The dipole moment μ_z of GeAs⁻ from density matrices under an energy cap

GeAs⁻ has a bond of 2.18 Å, with z pointing from Ge to As. Ĥ is the Coulomb Hamiltonian of 10 electrons (56 more are frozen) in 8 orbitals: 13σ² 14σ² 15σ² 7π⁴ of Hartree–Fock (RHF) in aug-cc-pVDZ, and the 3 virtual combinations closest to the STO-3G space. Its rounded integrals define a finite-basis problem, not the continuum one. Energies are in mEh, with totals counted from E(RHF) = −4309.548 Eh. The Fock levels are 13σ −569 (66% on As), 14σ −325 (59% on Ge), 15σ −123 (53% on Ge), 7π −96 (65% on As), 8π 319 (65% on Ge) and 16σ 567 (54% on Ge). Percentages are uncertified weights of orbitals on atoms and, below, of vectors in excitations i → a of the RHF determinant (only the largest are listed).

ψ is the lowest of 328 ¹A₁ states (in C₂v), and A is the dipole moment μ_z, Σqz over all charges q, about the centre of nuclear charge (in D). Operators are projected on these states. Enclose ⟨A⟩ in ψ by semidefinite programs over the 352 elements of the one- and two-electron density matrices, given the electron number N, the spin S and an upper bound U on the energy. Bounds are rounded outwards. Widths are taken from the printed bounds; other table entries, intermediate steps and diagnostics use unrounded values.

The one-electron matrix of A has the rounded eigenvalues −8.54, −4.6 (×2), −2.54, 2.7, 4.8 (×2), 9.12, and the frozen electrons add 4.49. Filling the unrounded ones from either end with 5 pairs gives A₋ = −30.7 ≤ A ≤ A₊ = 42.3. Shell by shell, RHF gives 4.487 (frozen electrons) − 2×1.761 (13σ) + 2×1.006 (14σ) + 2×0.967 (15σ) − 4×1.530 (7π) ≈ −1.21. Every state has ⟨O†O⟩ ≥ 0 for O ~ aa (D), a†a† (Q) and a†a (G), and ⟨O†O + OO†⟩ ≥ 0 for aaa (T1) and a†aa (T2). For O ~ a†a that keep its spin and spatial symmetry, the eigenstate ψ also obeys 8 Brillouin equations ⟨[Ĥ, O]⟩ = 0 (B) and, being the lowest, stability, ⟨[O†, [Ĥ, O]]⟩ ≥ 0 (St). So ⟨A⟩ lies between the extremes of A over all density matrices that pass these tests and have ⟨Ĥ⟩ ≤ U; no gap is needed. With U = −67.33, from full CI, verified dual solutions give these intervals, whose widths are in units of 0.613, the distance from RHF's −1.208 to the uncertified true −0.595:
conditions | largest block | seconds | energy ≥ | ⟨A⟩ | width
D and occupations ≤ 2 | 16 | 0.16 | −3098 | [−30.7, 35.9] | 110
DQ | 16 | 0.23 | −365 | [−9.6, 13.0] | 37
DQG | 24 | 0.50 | −73.8 | [−2.6, 1.4] | 6.5
DQG + B | 24 | 0.51 | −73.8 | [−1.1, 0.1] | 2.0
DQG + T1 + T2 | 160 | 9.5 | −67.76 | [−1.1, 0.0] | 1.8
DQG + T1 + T2 + B | 160 | 11 | −67.76 | [−0.72, −0.45] | 0.44

B removes 70% of the DQG width. It cannot raise the energy bound, since the relaxed set is closed under orbital rotations. T1 and T2 take the distance from that bound to U from 6.47 to 0.43, for which a square-root law predicts a width of 4×√(0.43/6.47) ≈ 1.0; it is 1.1. Keeping occupations between 0 and 2, DQG + B gives [−1.2, 0.1] without D, [−1.8, 1.2] without Q and [−4.1, 8.9] without G.

On states of this N and S, with the squares O†O sorted by O's spin, the DQG certificates read, with rounded multipliers, A + 2.6 ⪰ 0.152(U − Ĥ) + squares, whose mean in ψ includes 63% from singlet G, 13% from singlet Q and 12% from triplet G; and 1.4 − A ⪰ 0.153(U − Ĥ) + squares, whose mean in ψ includes 72% from singlet G, 13% from singlet Q and 8.7% from triplet G. DQG's extreme one-electron density matrices (uncertified) differ most in:
element | of A | at the minimum | in ψ | at the maximum
7π–8π | 4.41 | −0.044 | 0.031 | 0.106
15σ–16σ | 4.67 | −0.084 | −0.028 | 0.025
13σ–16σ | 0.22 | 0.004 | −0.007 | −0.021
7π (one orbital) | −1.53 | 1.940 | 1.943 | 1.922
The minimum has |⟨[Ĥ, O]⟩| = 120 for the rotation of 15σ into 16σ, and a violated doublet T2 condition, led by a†(7π) a(7π) a(8π). The maximum has |⟨[Ĥ, O]⟩| = 120 for the rotation of 15σ into 16σ, and a violated doublet T2 condition, led by a†(7π) a(7π) a(8π).

Looser caps give these intervals, beside the extremes over genuine states under the same cap:
cap U | all ¹A₁ states (uncertified) | DQG | DQG + B | DQG + B + St
none | – | [−30.7, 42.3] | [−25.4, 39.6] | [−11.2, 18.6]
0 (RHF) | [−6.9, 5.8] | [−7.2, 6.1] | [−2.7, 1.9] | [−2.7, 1.9]
−61.8 (CISD) | [−2.4, 1.2] | [−3.3, 2.2] | [−1.3, 0.3] | [−1.3, 0.3]
−67.33 (full CI) | [−0.68, −0.51] | [−2.6, 1.4] | [−1.1, 0.1] | [−1.1, 0.1]

Under the RHF and CISD caps, DQG + B gives a narrower interval than perfect knowledge of which density matrices belong to states would. With no cap, B and St leave 41% of DQG's interval, and B alone 89%. The RHF value, −1.208, is first excluded by DQG + B, and DQG + T1 + T2 + B proves that correlation in this space raises ⟨A⟩ by 0.48 to 0.76 D. ⟨A⟩ is negative, as DQG + T1 + T2 + B is the first to prove.